Sharing the kinetic energy among the terms of the potential √r + r + r⁴

In the continuum in three dimensions, H = −∇² + V(r) (ħ = 1, mass ½), with V(r) = √r + r + r⁴. Bound the lowest level E for ℓ = 0, ℓ = 2 and ℓ = 4 by splitting H into three one-term problems. Errors, in brackets, are relative to the kinetic energy.

Bounds are rounded outwards (lower ones down, upper ones up), and the scaled levels ε are rounded down. Errors come from the printed numbers.

Give each term a share x of T = −∇². The lowest level of a sum is at least the sum of the lowest levels, which by scaling are x^(1/5) ε for √r, x^(1/3) ε for r and x^(2/3) ε for r⁴. Each ε is the level for coefficients of unit size. It depends on λ, where the centrifugal term is (λ² − ¼)/r². Validated node counts bound ε from below. The best shares make ⟨T⟩ equal in the pieces' own ground states. Next, λ²/r² can have its own shares y, so that a piece's kinetic part is proportional to x(−d²/dr² − 1/(4r²)) + yλ²/r², and its own λ is λ√(y/x). The best y make the pieces agree on ⟨1/r²⟩ too. Moments are uncertified, as is a piece's slack, which is its energy in the true state minus its lowest level. Errors are measured from the middle of the true level's interval.

For ℓ = 0, λ = 0.5, and the true level has 5.56699 < E < 5.56700, ⟨T⟩ ≈ 2.77 and ⟨1/r²⟩ ≈ 3.50. With ε = 1.83339, 2.3381 and 3.79967, equal shares give 1.4717 + 1.6211 + 1.8267, or E ≥ 4.91 (24%), and ⟨T⟩ ≈ 0.883, 1.62 and 3.65. Shares 0.0801, 0.15 and 0.7699 give 1.1066 + 1.2423 + 3.1918, or E ≥ 5.540 (0.97%), with ⟨T⟩ ≈ 2.76, 2.76 and 2.76, and ⟨1/r²⟩ ≈ 4.20, 3.98 and 3.34. With both kinds of share:
term | x | y | own λ | ε | level | ⟨1/r²⟩ | share of slack
√r | 0.065 | 0.113 | 0.65925 | 1.91928 | 1.1110 | 3.52 | 38%
r | 0.13 | 0.192 | 0.60764 | 2.45772 | 1.2450 | 3.52 | 45%
r⁴ | 0.805 | 0.695 | 0.46458 | 3.69174 | 3.1947 | 3.51 | 17%
This sums to E ≥ 5.550 (0.61%), so y removes 37% of the error. The radial function exp(−½(r/b)²) has ⟨H⟩ ≈ 1.5/b² + 1.03705√b + 1.12838b + 3.75b⁴. At b = 0.733 that is 2.7918 + 0.8879 + 0.8271 + 1.0825, so E ≤ 5.590 (0.83%). The radial function exp(−½(r/b)^2.2) has ⟨H⟩ ≈ 1.75163/b² + 1.003√b + 1.05223b + 2.67513b⁴. At b = 0.795 that is 2.77146 + 0.89430 + 0.83652 + 1.06860, so E ≤ 5.5709 (0.14%).

For ℓ = 2, λ = 2.5, and the true level has 13.20634 < E < 13.20635, ⟨T⟩ ≈ 7.54 and ⟨1/r²⟩ ≈ 0.826. With ε = 2.65756, 4.24818 and 10.8424, equal shares give 2.133 + 2.946 + 5.212, or E ≥ 10.29 (39%), and ⟨T⟩ ≈ 1.28, 2.95 and 10.4. Shares 0.0363, 0.0814 and 0.8823 give 1.3692 + 1.8411 + 9.9740, or E ≥ 13.184 (0.30%), with ⟨T⟩ ≈ 7.54, 7.54 and 7.54, and ⟨1/r²⟩ ≈ 0.914, 0.894 and 0.817. With both kinds of share:
term | x | y | own λ | ε | level | ⟨1/r²⟩
√r | 0.021 | 0.0437 | 3.6064 | 2.98348 | 1.377739 | 0.826
r | 0.055 | 0.0945 | 3.2770 | 4.87769 | 1.854962 | 0.827
r⁴ | 0.924 | 0.8618 | 2.4144 | 10.5083 | 9.968897 | 0.827
This sums to E ≥ 13.2015 (0.064%), so y removes 78% of the error. The radial function r² exp(−½(r/b)^2.3) has ⟨H⟩ ≈ 4.76036/b² + 1.237679√b + 1.558043b + 8.35043b⁴. At b = 0.794 that is 7.55090 + 1.10285 + 1.23709 + 3.31887, so E ≤ 13.2098 (0.046%).

For ℓ = 4, λ = 4.5, and the true level has 22.01656 < E < 22.01657, ⟨T⟩ ≈ 13.2 and ⟨1/r²⟩ ≈ 0.518. With ε = 3.21233, 5.79442 and 19.3012, equal shares give 2.58 + 4.02 + 9.28, or E ≥ 15.8 (47%), and ⟨T⟩ ≈ 1.55, 4.02 and 18.6. Shares 0.0228, 0.0558 and 0.9214 give 1.5080 + 2.2142 + 18.2761, or E ≥ 21.998 (0.14%), with ⟨T⟩ ≈ 13.2, 13.2 and 13.2, and ⟨1/r²⟩ ≈ 0.555, 0.547 and 0.515. With both kinds of share:
term | x | y | own λ | ε | level | ⟨1/r²⟩
√r | 0.012 | 0.0258 | 6.5983 | 3.67115 | 1.51579 | 0.518
r | 0.034 | 0.0619 | 6.0718 | 6.87598 | 2.22755 | 0.518
r⁴ | 0.954 | 0.9123 | 4.4006 | 18.8536 | 18.27090 | 0.518
This sums to E ≥ 22.0142 (0.018%), so y removes 87% of the error. The radial function r⁴ exp(−½(r/b)^2.4) has ⟨H⟩ ≈ 8.680035/b² + 1.3482723√b + 1.83624b + 14.14372b⁴. At b = 0.81 that is 13.22974 + 1.21345 + 1.48735 + 6.08841, so E ≤ 22.0190 (0.018%).